Four estimates tested against bounds for hard-core bosons on a graph of five sites and eight bonds

The bonds ⟨ij⟩ are 1–2, 1–3, 2–3, 2–4, 2–5, 3–4, 3–5, 4–5. N bosons, at most one to a site, have H = Σ [V nᵢnⱼ − t(bᵢ†bⱼ + bⱼ†bᵢ)]. On which side of the lowest eigenvalue E₀ do the usual estimates from three moments of a state φ fall?
  (a) N = 3; t = 1 on 1–2, 1–3, 2–3 and 3 elsewhere; V = 2 on 1–2, 1–3, 2–3 and −4 elsewhere; φ is spread over all configurations
  (b) N = 3; t = 1 on 4–5 and 2 elsewhere; V = 1 on 2–3, 4–5 and −2 elsewhere; φ is spread over all configurations
  (c) N = 3; t = 1; V = 6; φ is built from a configuration of lowest energy

Bounds are rounded outwards (lower ones down, upper ones up), while estimates and Ritz values are rounded to the nearest. Percentages come from the rounded numbers as printed.

(a) No off-diagonal element is positive, so by Perron–Frobenius some ground state is nonnegative and has every symmetry. Up to the site permutations (2 3) and (4 5), the amplitudes (with their weights) are ψ₁ on 11100 (1), ψ₂ on 11010 (4), ψ₃ on 10011 (1), ψ₄ on 01110 (2), ψ₅ on 01011 (2). The weight w counts the configurations that share an amplitude. H is symmetric for the squared norm Σ wψ², and ⟨H⟩ = Σ wψ(Hψ)/Σ wψ². On the amplitudes, H acts as
  (Hψ)₁ = 6ψ₁ − 12ψ₂
  (Hψ)₂ = −3ψ₁ − 6ψ₂ − 3ψ₃ − ψ₄
  (Hψ)₃ = −12ψ₂ − 4ψ₃ − 2ψ₅
  (Hψ)₄ = −2ψ₂ − 9ψ₄ − 6ψ₅
  (Hψ)₅ = −ψ₃ − 6ψ₄ − 13ψ₅

φ = (1, 1, 1, 1, 1) has Hφ = (−6, −13, −18, −17, −20) and H²φ = (120, 167, 268, 299, 380). Its means of H, H² and H³ are −150/10, 2414/10, −39594/10, so its energy is η = −15, with variance σ² = 82/5 and third central moment κ = 768/5. In the span of φ and Hφ, the Ritz values are η + y ± √(y² + σ²) with y = κ/(2σ²), here −423/41 ± √(36864/1681 + 82/5) ≈ −16.508, −4.126, and φ's squared overlap with the lower state is p = [1 + y/√(y² + σ²)]/2 ≈ 0.878.

For any positive ψ, the lowest level is a weighted average of the entry-by-entry ratios Hψ/ψ, as the overlap of ψ with that nonnegative ground state shows. So the least ratio is a lower bound (Barta), while ⟨H⟩ is an upper bound. ψ = (5, 9, 16, 38, 52) gives Hψ = (−78, −155, −276, −672, −920), with ratios of about −15.6, −17.22, −17.25, −17.68, −17.69. The least gives E₀ ≥ −230/13 ≥ −17.6924, and ⟨H⟩ = (−390 − 5580 − 4416 − 51072 − 95680)/(25 + 324 + 256 + 2888 + 5408) ≤ −17.6539.

Hence −17.6924 ≤ E₀ ≤ −17.6539, a gap of 0.68% of the trial energy's depth below the best unsymmetrized configuration (at −12). Numerically (uncertified) E₀ ≈ −17.6575, so the lower bound has 91% of the slack.

Set against that enclosure, the estimates from φ (with the Ritz values and p unrounded) are
  Weinstein, η − σ: −19.050, below E₀
  Temple, η − σ²/(β − η) with the upper Ritz value for β: −16.508, above E₀
  Davidson, which multiplies the lower Ritz value's gain on η by 2 − p: −16.692, above E₀
  connected moments, η − σ⁴/κ: −16.751, above E₀
Temple's formula has returned the lower Ritz value, an upper bound: it needs a β that is at most the second level.

(b) Now
  (Hψ)₁ = −3ψ₁ − 8ψ₂
  (Hψ)₂ = −2ψ₁ − 7ψ₂ − 2ψ₃ − 2ψ₄
  (Hψ)₃ = −8ψ₂ + ψ₃ − 4ψ₅
  (Hψ)₄ = −4ψ₂ − 4ψ₄ − 4ψ₅
  (Hψ)₅ = −2ψ₃ − 4ψ₄ − 5ψ₅

φ = (1, 1, 1, 1, 1) has Hφ = (−11, −13, −11, −12, −11) and H²φ = (137, 159, 137, 144, 125). Its means of H, H² and H³ are −120/10, 1448/10, −17488/10, so η = −12, with σ² = 4/5 and κ = 8. The Ritz values are −7 ± √(25 + 4/5) ≈ −12.079, −1.921, and p ≈ 0.992.

ψ = (46, 52, 43, 44, 37) gives Hψ = (−554, −630, −521, −532, −447), with ratios of about −12.04, −12.12, −12.12, −12.09, −12.08. The least gives E₀ ≥ −521/43 ≥ −12.1163, and ⟨H⟩ = (−25484 − 131040 − 22403 − 46816 − 33078)/(2116 + 10816 + 1849 + 3872 + 2738) ≤ −12.0995.

Hence −12.1163 ≤ E₀ ≤ −12.0995, a gap of 0.21% of the trial energy's depth below the best unsymmetrized configuration (at −4). Numerically E₀ ≈ −12.0996, so the lower bound has over 99% of the slack.

Set against that enclosure, the estimates from φ (with the Ritz values and p unrounded) are
  Weinstein: −12.894, below E₀
  Temple: −12.079, above E₀
  Davidson: −12.080, above E₀
  connected moments: −12.080, above E₀

(c) Now
  (Hψ)₁ = 18ψ₁ − 4ψ₂
  (Hψ)₂ = −ψ₁ + 10ψ₂ − ψ₃ − ψ₄
  (Hψ)₃ = −4ψ₂ + 6ψ₃ − 2ψ₅
  (Hψ)₄ = −2ψ₂ + 17ψ₄ − 2ψ₅
  (Hψ)₅ = −ψ₃ − 2ψ₄ + 17ψ₅

φ = (0, 0, 1, 0, 0) has Hφ = (0, −1, 6, 0, −1) and H²φ = (4, −16, 42, 4, −23). Its means of H, H² and H³ are 6, 42, 362, so η = 6, with σ² = 6 and κ = 38. The Ritz values are 55/6 ± √(361/36 + 6) ≈ 5.163, 13.170, and p ≈ 0.895.

ψ = (4, 12, 54, 3, 5) gives Hψ = (24, 59, 266, 17, 25), with ratios of about 6, 4.92, 4.93, 5.67, 5. The least gives E₀ ≥ 59/12 ≥ 4.9166, and ⟨H⟩ = (96 + 2832 + 14364 + 102 + 250)/(16 + 576 + 2916 + 18 + 50) = 4411/894 ≤ 4.9341.

Hence 4.9166 ≤ E₀ ≤ 4.9341, a gap of 1.6% of the trial energy's depth below the best unsymmetrized configuration (at 6). Numerically E₀ ≈ 4.9333, so the lower bound has 95% of the slack.

Set against that enclosure, the estimates from φ (with the Ritz values and p unrounded) are
  Weinstein: 3.551, below E₀
  Temple: 5.163, above E₀
  Davidson: 5.076, above E₀
  connected moments: 5.053, above E₀